Periodic minorants for the fluxonium potential 4φ² + 10 cos φ + cos 2φ

A Josephson junction shunted by an inductor, at half a flux quantum, has H = 4n² + V in units of its charging energy, with V = 4φ² + 10 cos φ + cos 2φ. Here n = −i d/dφ, and φ runs over the whole line. Bound the two lowest levels, E₀ and E₁.

Bounds, including those on π² and E₁ − E₀, are rounded outwards (lower ones down, upper ones up). Gaps come from the printed numbers.

Replacing the cosines by −11 leaves an oscillator of frequency 8, so E₀ ≥ −7.00 and E₁ ≥ 1.00. To do better, take a whole number M, put z = cos(φ/M), and keep the first J of the positive terms in φ² = M²[2(1 − z) + (1/3)(1 − z)² + (4/45)(1 − z)³ + …], for |φ| ≤ πM. Neumann cuts at ±πM only lower the levels, so in each parity the lesser of the inner level and the least V outside is a lower bound. With M = 1, V > 28.2 outside, as π² > 9.8, and J = 1 gives V ≥ 2z² + 2z + 7 inside. The inner problem's lowest even and odd states ψ have the sign of a factor G, so μₜ = ∫zᵗGψ dφ are moments of a positive measure (Handy and Bessis). Write (H − E)Gh(z) = GR, with primes for d/dz. Then ∫GRψ dφ = 0 is their recursion.
For E₀, with G = 1 and μ₀ = 1:
  R = (4z² − 4)h″ + 4zh′ + (2z² + 2z + 7 − E)h
  2μₜ₊₂ + 2μₜ₊₁ + [(4t² + 7) − E]μₜ − 4t(t − 1)μₜ₋₂ = 0
  μ₂ = −3.5 + 0.5E − μ₁
  μ₃ = 3.5 − 0.5E − 4.5μ₁ + 0.5Eμ₁
  μ₄ = 40.75 − 7E + 0.25E² + 16μ₁ − Eμ₁
At E = 7.3,
  h = −z² − 6z + 16
  h′ = −2z − 6
  h″ = −2
  R = −2z⁴ − 14z³ + 4.3z² + 9.8z + 3.2
R is positive for −1 < z < 1, with minimum 0.81 at z ≈ −0.404. As h > 0 too, the local energy E + R/h exceeds E, and E₀ > 7.3 (Barta).
For E₁, with G = sin(φ/2) and μ₀ = 1:
  R = (4z² − 4)h″ + (8z + 4)h′ + (2z² + 2z + 8 − E)h
  2μₜ₊₂ + 2μₜ₊₁ + [4(t² + t + 2) − E]μₜ + 4tμₜ₋₁ − 4t(t − 1)μₜ₋₂ = 0
  μ₂ = −4 + 0.5E − μ₁
  μ₃ = 2 − 0.5E − 7μ₁ + 0.5Eμ₁
  μ₄ = 66 − 9.5E + 0.25E² + 19μ₁ − Eμ₁
At E = 7.87,
  h = −z² − 2z + 15
  h′ = −2z − 2
  h″ = −2
  R = −2z⁴ − 6z³ + 1.87z² + 5.74z + 1.95
R is positive for −1 < z < 1, with minimum 0.17 at z ≈ −0.523. Also h > 0, so E₁ > 7.87.

The table has the best bounds found for other M and J too, each with an exactly checked h. Diagonalization guides the choice of M, E and the highest moment, and the times leave out the lower orders run first. The gap is from E₀'s lower bound to its best upper bound, which is given below, relative to E₁ − E₀ ≈ 3.08.

M | J | highest moment in either parity | E₀ ≥ | E₁ ≥ | gap | seconds
1 | 1 | 8 | 7.5 | 7.9 | 1.1 | 0.1
1 | 2 | 8 | 9.8 | 11.1 | 0.39 | 0.1
2 | 1 | 12 | 10.66 | 13.22 | 0.11 | 0.2
2 | 3 | 16 | 10.9929 | 14.051 | 0.0023 | 0.3
3 | 4 | 24 | 10.999990 | 14.07506 | 2.8×10⁻⁵ | 0.7
4 | 8 | 32 | 11.000075595 | 14.07537115 | 6.8×10⁻⁹ | 2

For M = 2 and J = 3 the potential is (360z⁴ − 64z³ + 972z² − 2112z + 1339)/45. Moments up to z⁴, z⁸, z¹² and z¹⁶ give E₀ ≥ 8.5, 10.75, 10.9917 and 10.9929.

From above, a Gaussian of variance v, and φ times it, have the energies
  1/v + 4v + 10 exp(−0.5v) + exp(−2v)
  3/v + 12v + 10(1 − v) exp(−0.5v) + (1 − 4v) exp(−2v)

oscillator states of each parity | v | E₀ ≤ | E₁ ≤
1 | 1 | 11.21 | 14.60
4 | 0.5 | 11.0000793 | 14.075456
12 | 0.5 | 11.000075616 | 14.07537136
45 | 0.2 | 11.000075616 | 14.07537136

So the best bounds put the transition energy E₁ − E₀ in [3.075295534, 3.075295765].